Building the Kantorovich potential of five electrons on 11 sites of a simple cubic lattice

A finite lattice model has five electrons, at most one per site. The sites are A (0,0,0), B (0,1,0), C (0,2,0), D (0,3,0), E (0,0,1), F (0,1,1), G (1,1,1), H (0,2,1), J (1,2,1), K (0,3,1), L (0,3,2). The Coulomb pair energy 60/r is rounded to w = 60, 42, 35, 30, 27, 24, 21, 20, 19, 17 at squared distances r² = 1, 2, 3, 4, 5, 6, 8, 9, 10, 13. The mean occupations are ρ = A 0.6, B 0.4, C 0.2, D 0.6, E 0.4, F 0.2, G 0.8, H 0.4, J 0.4, K 0.8, L 0.2. A plan is a mixture of configurations (lists of occupied sites) with these means, and V is the least mean repulsion of any plan. No quantum state with these occupations has less.

The pair energies are
   B  C  D  E  F  G  H  J  K  L
A 60 30 20 60 42 35 27 24 19 17
B    60 30 42 60 42 42 35 27 21
C       60 27 42 35 60 42 42 27
D          19 27 24 42 35 60 30
E             60 42 30 27 20 19
F                60 60 42 30 27
G                   42 60 27 24
H                      60 60 42
J                         42 35
K                            60

Given any potential u on the sites, call a configuration's repulsion minus its sum of u its net energy. If c is the lowest of the 462 net energies, averaging gives V ≥ c + Σ u_i ρ_i. Start from the Hartree potential Σ_{j≠i} w_ij ρ_j, rounded: u = A 141, B 185, C 205, D 153, E 158, F 216, G 155, H 208, J 190, K 155, L 153. The lowest is ACFJL, with c = 328 − 141 − 205 − 216 − 190 − 153 = −577, so V ≥ −577 + 835.6 = 258.6.

If every lowest configuration has at most k electrons in a set S, but ρ(S) > k, raising u on S by δ gains δ(ρ(S) − k), until a fuller configuration ties. Each step scans many sets for an S with a large gain. It lists the configurations that are lowest, then one that ties with them soonest and its present net energy.
1. S = ADEGK has ρ = 3.2 but gets 1 from ACFJL. ADFJL has 2 there, at 299 − 141 − 153 − 216 − 190 − 153 = −554, so δ = 23. Now u = (164, 185, 205, 176, 181, 216, 178, 208, 190, 178, 153), c = −600, V ≥ 309.2.
2. S = ABDGK has ρ = 3.2 but gets at most 2 from ACFJL, ADFJL. ADFGK has 4 there, at 344 − 164 − 176 − 216 − 178 − 178 = −568, so δ = 32/2 = 16. Now u = (180, 201, 205, 192, 181, 216, 194, 208, 190, 194, 153), c = −632, V ≥ 328.4.
3. S = GHJK has ρ = 2.4 but gets at most 2 from ADFGK, ADFJL. ADGHK has 3 there, at 356 − 180 − 192 − 194 − 208 − 194 = −612, so δ = 20. Now u = (180, 201, 205, 192, 181, 216, 214, 228, 210, 214, 153), c = −672, V ≥ 336.4.
4. S = BHJL has ρ = 1.4 but gets at most 1 from ADFGK, ADGHK. ADGHL has 2 there, at 303 − 180 − 192 − 214 − 228 − 153 = −664, so δ = 8. Now u = (180, 209, 205, 192, 181, 216, 214, 236, 218, 214, 161), c = −680, V ≥ 339.6.
5. S = BCDGJ has ρ = 2.4 but gets 2 from ADGHK, ADGHL, BEGHK. BDEGH has 3 there, at 355 − 209 − 192 − 181 − 214 − 236 = −677, so δ = 3. Now u = (180, 212, 208, 195, 181, 216, 217, 236, 221, 214, 161), c = −686, V ≥ 340.8.
6. S = CFGJ has ρ = 1.6 but gets 1 from ADGHK, ADGHL, BDEGH, BDEGK, BDEJK, BEGHK. ACFJK has 3 there, at 355 − 180 − 208 − 216 − 221 − 214 = −684, so δ = 2/2 = 1. Now u = (180, 212, 209, 195, 181, 217, 218, 236, 222, 214, 161), c = −687, V ≥ 341.4.

The lowest configurations can now be mixed into ρ, and such a plan attains the bound:
probability | configuration | repulsion | sum of u
0.2 | ACGJK | 30 + 35 + 24 + 19 + 35 + 42 + 42 + 60 + 27 + 42 = 356 | 1043
0.2 | ADFJK | 20 + 42 + 24 + 19 + 27 + 35 + 60 + 42 + 30 + 42 = 341 | 1028
0.2 | ADGHL | 20 + 35 + 27 + 17 + 24 + 42 + 30 + 42 + 24 + 42 = 303 | 990
0.2 | BDEGK | 30 + 42 + 42 + 27 + 19 + 24 + 60 + 42 + 20 + 27 = 333 | 1020
0.2 | BEGHK | 42 + 42 + 42 + 27 + 42 + 30 + 20 + 42 + 27 + 60 = 374 | 1061
Hence V = 0.2·356 + 0.2·341 + 0.2·303 + 0.2·333 + 0.2·374 = 341.4, which is 76.52 below the mean field, Σ_{i<j} w_ij ρ_i ρ_j = 417.92. Relative to that 76.52, the gap was 108% initially, 42% after step 1, 6.5% after step 3 and 0.78% after step 5.